An acceptor in a cubic valence band under uniaxial strain

The Luttinger parameters are γ₁ = 1, γ₂ = 0.2 and γ₃ = 0.1. With spin-3/2 matrices J, in effective atomic units, H = 0.75p² − 0.2Σ_a p_a²J_a² − 0.1Σ_(a<b) p_ap_b(J_aJ_b + J_bJ_a) + 0.25J_z² − 1/r. Enclose E, the lowest level with F_z = L_z + J_z ≡ 3/2 mod 4 and odd parity, in the 3D continuum.

Bounds, including intermediate ones, are rounded outwards (lower ones down, upper ones up); even an exact value may get a small safety margin. Gaps and percentages come from the printed numbers.

The bands' inverse masses are 0.6 and 1.4 along [001], and 0.8 and 1.2 along [111]. At p = 0 the states J_z = 3/2, 1/2, −1/2, −3/2 have energies 0.5625, 0.0625, 0.0625 and 0.5625, so the lowest edge is E₀ = 0.0625. The kinetic energy is ½p·Gp for a 12×12 matrix G, whose symmetric choice has eigenvalues 0.4228 (×4), 0.9 (×2), 1.277 (×4) and 1.7 (×2). The momenta commute, so 0.2iε_abc J_c can be added to G_ab for free, which makes them 0.6 (×6), 1 (×4) and 2.2 (×2).

The kinetic energy is at least 0.2995p², and the sector's lowest Coulomb level has n = 2, so E ≥ −1/(2·0.599·2²) + 0.0625 ≥ −0.1462. From above, the trial function r e^(−λr) with nℓ, m, spin = 2p, 1, 1/2 has ⟨H⟩ = 0.46λ² − 0.5λ + 0.0625, and λ = 0.54 gives E ≤ −0.0733.

To prove E ≥ ε, show that H − ε has no negative eigenvalue. For a share t of the kinetic energy, write H − ε = [t(p² + λ²)/2 − 1/r] + W. The bracket is diagonal in the Sturmians, which are Coulomb functions with the common exponent λ and ⟨1/r⟩ = 1. Its entries are tλn − 1, with n = radial nodes + ℓ + 1, so only the first few are negative. W is a sum of squares ‖Xψ‖². Projecting each Xψ on a few Sturmians can only lower it, and leaves a finite matrix (Bazley–Fox).

Now every square is projected on n ≤ N + 1 and ℓ ≤ max ℓ + 1. The upper bound is Rayleigh–Ritz's on n ≤ N, with its own λ, and both are checked in interval arithmetic.
N | max ℓ | functions | λ | t | lower | upper | gap/binding | seconds, given λ
2 | 1 | 3 | 0.75 | 0.54 | −0.093 | −0.0740 | 0.13 | 0.05
3 | 2 | 6 | 0.7 | 0.59 | −0.0838 | −0.0744 | 0.066 | 0.05
4 | 3 | 16 | 0.8 | 0.44 | −0.08119 | −0.07971 | 0.010 | 0.05
6 | 5 | 47 | 1 | 0.28 | −0.080434 | −0.080295 | 9.7e-4 | 0.07
8 | 6 | 89 | 1.2 | 0.19 | −0.080364 | −0.0803339 | 2.1e-4 | 0.09
11 | 7 | 212 | 1.2 | 0.19 | −0.0803455 | −0.08034075 | 3.3e-5 | 0.1
15 | 8 | 356 | 1.5 | 0.12 | −0.08034196 | −0.08034138 | 4.1e-6 | 0.4
19 | 9 | 690 | 1.5 | 0.12 | −0.08034159 | −0.08034145 | 9.8e-7 | 1
The binding energy obeys 0.14284145 ≤ E₀ − E ≤ 0.14284159, and relative gaps use its lower end. The earlier lower bound falls short of the best upper one by 46% (G's least eigenvalue).

At N = 11 and ε = −0.0803455, W = ½p·(G − 0.19)p + diag(0.5060455, 0.0060455, 0.0060455, 0.5060455).

Keeping only the lowest angular momenta, at N = 11 and the same λ, with t searched afresh:
max ℓ | its weight in ψ at N = 19 (uncertified) | lower | upper
1 | 0.98287 | −0.097 | −0.0745
3 | 0.01690 | −0.08047 | −0.080252
5 | 2.3e-4 | −0.0803479 | −0.0803387

The best Ritz function's moments (uncertified), with the first trial's in brackets, are ⟨1/r⟩ ≈ 0.292 (0.270), ⟨r⟩ ≈ 4.32 (4.63), ⟨p²⟩ ≈ 0.349 (0.292), ⟨J_z⟩ ≈ 0.493 (0.500) and ⟨J_z²⟩ ≈ 0.262 (0.250).

Varying the coefficient of J_z²:
coefficient of J_z² | E₀ | binding at least | at most
0 | 0 | 0.16963 | 0.16965
0.125 | 0.03125 | 0.14515 | 0.14517
0.25 | 0.0625 | 0.14284 | 0.14285
0.5 | 0.125 | 0.14112 | 0.14113
1 | 0.25 | 0.13996 | 0.13998

The sector's lowest level of H + gJ_z² is concave in g, and its slope is the mean ⟨J_z²⟩. So the chords between lower bounds at ±g and E ≤ −0.08034145 enclose that mean.
g | lower at g | lower at −g | mean ≥ | ≤
0.07 | −0.06215944 | −0.09886732 | 0.2597 | 0.2647
0.007 | −0.07851146 | −0.08217500 | 0.26142 | 0.26194
0.0008 | −0.08013227 | −0.08055096 | 0.26147 | 0.26189